Moment bounds for ions of spin 1/2 and 1 joined by a ligand at 135°

The cluster has five orbitals and seven electrons, with model parameters in eV:
- ion A: orbital d₁ at ε = −2; U = 4
- ligand L: orbitals x and y at ε = −6; U = 3, J = 0.6
- ion B: orbitals d₁ and d₂ at ε = −4.4; U = 4, J = 0.8
Each atom has Σ εᵢnᵢ + U Σ nᵢ↑nᵢ↓, plus Kanamori's (U − 5J/2)nᵢnⱼ − 2J Sᵢ·Sⱼ + J(c†ᵢ↑c†ᵢ↓cⱼ↓cⱼ↑ + h.c.) for each pair of its orbitals. The hopping −t Σσ (c†ᵢσ cⱼσ + h.c.) has t = 0.74 for A(d₁)–L(x); t = −0.74 for B(d₁)–L(x); t = 0.31 for A(d₁)–L(y) and B(d₁)–L(y).

E(S) is this finite model's lowest energy with total spin S, measured from −21.2 eV, the rounded minimum without hopping. Do high-degree operators on single atoms or bilinears between atoms give the better lower bound?

Bounds are rounded outwards (lower ones down, upper ones up). Gaps and percentages come from the printed numbers, and those marked ≤ are rounded up.

Writing n(s) for n electrons with spin s, the interacting atoms have these lowest energies at and near their fillings:
- A: 0(0) at 0; 1(1/2) at −2; 2(0) at 0
- L: 2(0) at −9.6; 2(1) at −10.8; 3(1/2) at −12; 4(0) at −12
- B: 1(1/2) at −4.4; 2(0) at −5.6; 2(1) at −7.2; 3(1/2) at −5.2

Without hopping, a lowest state has 1(1/2) on A, 4(0) on L and 2(1) on B, at −2 − 12 − 7.2. With it, numerical eigenvectors give E(1/2) ≤ −0.57608 and E(3/2) ≤ −0.53330. For certified lower bounds we minimize ⟨H⟩ over symmetric moments that make ⟨X†Y⟩ positive semidefinite for X and Y in one list for the whole cluster, in a state annihilated by Σnᵢ − 7, by the total Sᶻ − S and S⁺, and by operators that lead to an impossible sector. The list always has 1, c, c† and the bilinears within each atom.

One route adds the bilinears between atoms, which gives the D, Q and G conditions. The other makes each interacting atom's density matrix positive, and adds the spin-½ parts of its cubic operators c†cc and quintic ones c†c†ccc, with adjoints, in which just one orbital, a hopping one, appears an odd number of times. For example, with L's orbitals numbered in order, the commutator of c₁↑ with that atom's energy is −6c₁↑ + 3n₁↓c₁↑ + 1.2n₂↑c₁↑ + 1.8n₂↓c₁↑ − 0.6S⁻₂c₁↓ + 0.6c†₁↓c₂↓c₂↑. Spin dressing adds Sᶻc↑ + S⁻c↓, with an ion's spin and another atom's hopping electron.

constraints | moments for each S | seconds | E(1/2) ≥ | E(3/2) ≥ | gap/|E(1/2)|
atomic density matrices | 127, 127 | 0.2 | −0.903 | −0.5394 | 57%
those + cubic | 277, 277 | 0.8 | −0.6218 | −0.53332 | 7.9%
those + cubic + quintic | 549, 549 | 2.5 | −0.6191 | −0.53331 | 7.5%
DQG | 273, 273 | 0.5 | −0.57613 | −0.53331 | ≤0.01%
DQG + atomic density matrices | 285, 285 | 1.5 | −0.57613 | −0.53331 | ≤0.01%
both routes | 645, 645 | 3.8 | −0.57610 | −0.53331 | ≤0.01%
both + spin dressing | 847, 847 | 8.0 | −0.57610 | −0.53331 | ≤0.01%

For the doublet, which hopping takes down to −0.576 eV, DQG ends within 0.05 meV, while the atomic route leaves 43.02 meV. The trial states put the quartet 42.78 meV above the doublet, and the table proves at least 42.77 meV. These are some uncertified optimal moments for S = 1/2, each rounded on its own, where a hop is Σσ (c†c + h.c.).

mean of | first row | with cubic | DQG | last row | trial state, symmetrized
electrons in A(d₁) | 1.009 | 1.062 | 1.107 | 1.107 | 1.107
electrons in L(x) | 1.656 | 1.772 | 1.806 | 1.806 | 1.806
electrons in L(y) | 1.979 | 1.963 | 1.976 | 1.976 | 1.976
electrons in B(d₁) | 1.000 | 1.070 | 1.111 | 1.111 | 1.111
electrons in B(d₂) | 1.355 | 1.133 | 1.000 | 1.000 | 1.000
spin squared on A | 0.743 | 0.698 | 0.666 | 0.666 | 0.666
spin squared on B | 1.552 | 1.732 | 1.855 | 1.855 | 1.855
hop A(d₁)–L(x) | 1.052 | 0.703 | 0.634 | 0.634 | 0.634
hop A(d₁)–L(y) | 0.128 | 0.248 | 0.188 | 0.188 | 0.188
hop L(x)–B(d₁) | −1.051 | −0.686 | −0.630 | −0.630 | −0.630
hop L(y)–B(d₁) | 0.127 | 0.241 | 0.186 | 0.186 | 0.186
spin product of A and B | −0.662 | −0.780 | −0.829 | −0.829 | −0.829

Scaling every hopping changes the comparison as follows, leaving out S = 3/2 (within 1 meV throughout).

S | factor | E(S) ≤ | with cubic | gap | DQG | gap
1/2 | 0.25 | −0.039875 | −0.04021 | 0.84% | −0.039877 | ≤0.01%
1/2 | 0.5 | −0.15563 | −0.1603 | 3.0% | −0.15564 | ≤0.01%
1/2 | 2 | −1.92363 | −2.107 | 9.5% | −1.92374 | ≤0.01%
1/2 | 4 | −5.62964 | −5.980 | 6.2% | −5.63007 | ≤0.01%